Lattice gas on the Shastry–Sutherland lattice, with a hard core, V₃, V₄, V₅ and V₆

The infinite Shastry–Sutherland lattice has sites (1,−2), (−2,−1), (2,1), (−1,2), repeated with periods (6,0) and (0,6), with metric R² = x² + y². Each site has an occupation n = 0 or 1, and H = Σ V nᵢnⱼ, counting each pair once, with couplings labelled by symmetry class. No two particles may form a pair of class 1 or 2.

class | R² | example | pairs per site
1 | 8 | (4,−1) to (2,1) | 1/2
2 | 10 | (2,1) to (−1,2) | 2
3 | 20 | (−2,−1) to (2,1) | 1
4 | 32 | (1,−2) to (5,2) | 1/2
5 | 34 | (1,−2) to (−4,1) | 2
6 | 36 | (−4,1) to (2,1) | 2

Bound the least energy per site E₀ at each density θ from 0 to 1/4, for (V₃, V₄, V₅, V₆) = (4, 1, 3, 2).

With spatial averages θ = ⟨n⟩ and P = ⟨nᵢnⱼ⟩, the energy per site is E = V₃P₃ + (1/2)V₄P₄ + 2V₅P₅ + 2V₆P₆. An inequality that holds in every state of a small cluster can be averaged over all the cluster's symmetry images. That makes it a linear constraint on these moments in any configuration, periodic or not. Below, a, b, c, … are the values on a cluster's sites, in order, and brackets give the classes of their pairs. Coexisting domains of two structures attain the chord between their points (θ, E). Kanamori's method proves a chord to be E₀ by writing E minus the chord as a sum of nonnegative terms.

For (4, 1, 3, 2), E = 4P₃ + (1/2)P₄ + 6P₅ + 4P₆. A search of periodic cells suggests these structures, with moments (θ, P₃, P₄, P₅, P₆):
I: the empty lattice; (0, 0, 0, 0, 0); E = 0
II: particles only where 4x + y ≡ 0, 5 mod 15 (20-site cell); (3/20, 0, 0, 0, 0); E = 0
III: particles only where x − y ≡ 1, 2 mod 9 (12-site cell); (1/6, 0, 1/6, 0, 0); E = 1/12
IV: particles only where y ≡ 1, 8 mod 15 (20-site cell); (1/5, 0, 0, 0, 1/10); E = 2/5
V: particles only where x − y ≡ 2 mod 3 (4-site cell); (1/4, 0, 0, 0, 1/4); E = 1

Chord I–II is exact, as E = 4P₃ + (1/2)P₄ + 6P₅ + 4P₆ ≥ 0.
On the 12-site cluster a (−1,−4), b (1,−2), c (−2,−1), d (4,−1), e (−4,1), f (2,1), g (−1,2), k (5,2), l (1,4), m (−2,5), o (4,5), p (2,7), add these lines, whose means follow the arrows:
  −(b + c + d + k) − 2(e + p) − 3(f + g + l + m) → −20θ
  2(em + fo + kl + mp) + bg + cf → 10P₃
  3fm − bk → 2P₄
  2(be + el + go + gp + kp) + ae + cl + dg + dl → 14P₅
  2(ef + fp + gk + mo) + bl + cd + cm → 11P₆
  2km + bm − ck − 2bo → 0, in a further class 7, with R² = 58
  2ep − 2co → 0, in a further class 9, with R² = 72
  dm − ak → 0, in a further class 9′, with R² = 72
Over 170 allowed states the least sum is −3, so L₁ = 3 − 20θ + 10P₃ + 2P₄ + 14P₅ + 11P₆ ≥ 0.
Chord II–III is exact, as E − (5θ − 3/4) = (1/4)L₁ + (3/2)P₃ + (5/2)P₅ + (5/4)P₆ ≥ 0.
On the 10-site cluster a (1,−2), b (−2,−1), c (4,−1), d (−4,1), e (2,1), f (−1,2), g (5,2), k (1,4), l (4,5), m (2,7), add:
  −2(b + d + l + m) − 4(a + c + g) − 6(e + f + k) → −38θ
  4(af + gk) + 3(be + el) → 14P₃
  2ag → 2P₄
  4(cf + ck) + 2(ad + bk + dk + fl + fm + gm) → 20P₅
  4(ak + fg) + 2(bc + cl + de + em) → 16P₆
  2dm − 2bl → 0, in class 9
Over 69 allowed states the least sum is −6, so L₂ = 3 − 19θ + 7P₃ + P₄ + 10P₅ + 8P₆ ≥ 0.
Chord III–IV is exact, as E − ((19/2)θ − 3/2) = (1/2)L₂ + (1/2)P₃ + P₅ ≥ 0.
On a (1,−2), b (−2,−1), c (−4,1), d (2,1), e (−1,2), f (1,4) [ab, ad, bc, be, ce, de, df, ef excluded; ae, bd in class 3; ac, bf, cf in 5; af, cd in 6], the integer N = a+b+c+d+e+f has ⟨N⟩ = 6θ and ⟨N²⟩ = 6θ + 4P₃ + 6P₅ + 4P₆, so (N−1)(N−2) ≥ 0 gives L₃ = 1 − 6θ + 2P₃ + 3P₅ + 2P₆ ≥ 0.
Chord IV–V is exact, as E − (12θ − 2) = 2L₃ + (1/2)P₄ ≥ 0.

So at chemical potential μ the ground state has θ = 3/20 for 0 < μ < 5, θ = 1/6 for 5 < μ < 19/2 and θ = 1/5 for 19/2 < μ < 12. A linear program at fixed θ also bounds E₀, starting from the range that the one-site moment leaves each term alone (Fréchet's inequalities). The table gives its bound at the θ of II, III, IV and V as larger clusters are admitted, and the worst gap there, relative to |E| = 1 of V.

θ | 3/20 | 1/6 | 1/5 | 1/4 | gap
each term alone (Fréchet) | 0 | 0 | 0 | 0 | 100%
plus L on ≤ 6 sites | 0 | 0 | 2/5 | 1 | 8.3%
plus L on ≤ 10 sites | 0 | 1/12 | 2/5 | 1 | 0
plus L on ≤ 12 sites | 0 | 1/12 | 2/5 | 1 | 0

The searches whose results were kept took 0.1 s, with candidate clusters and inequalities already listed.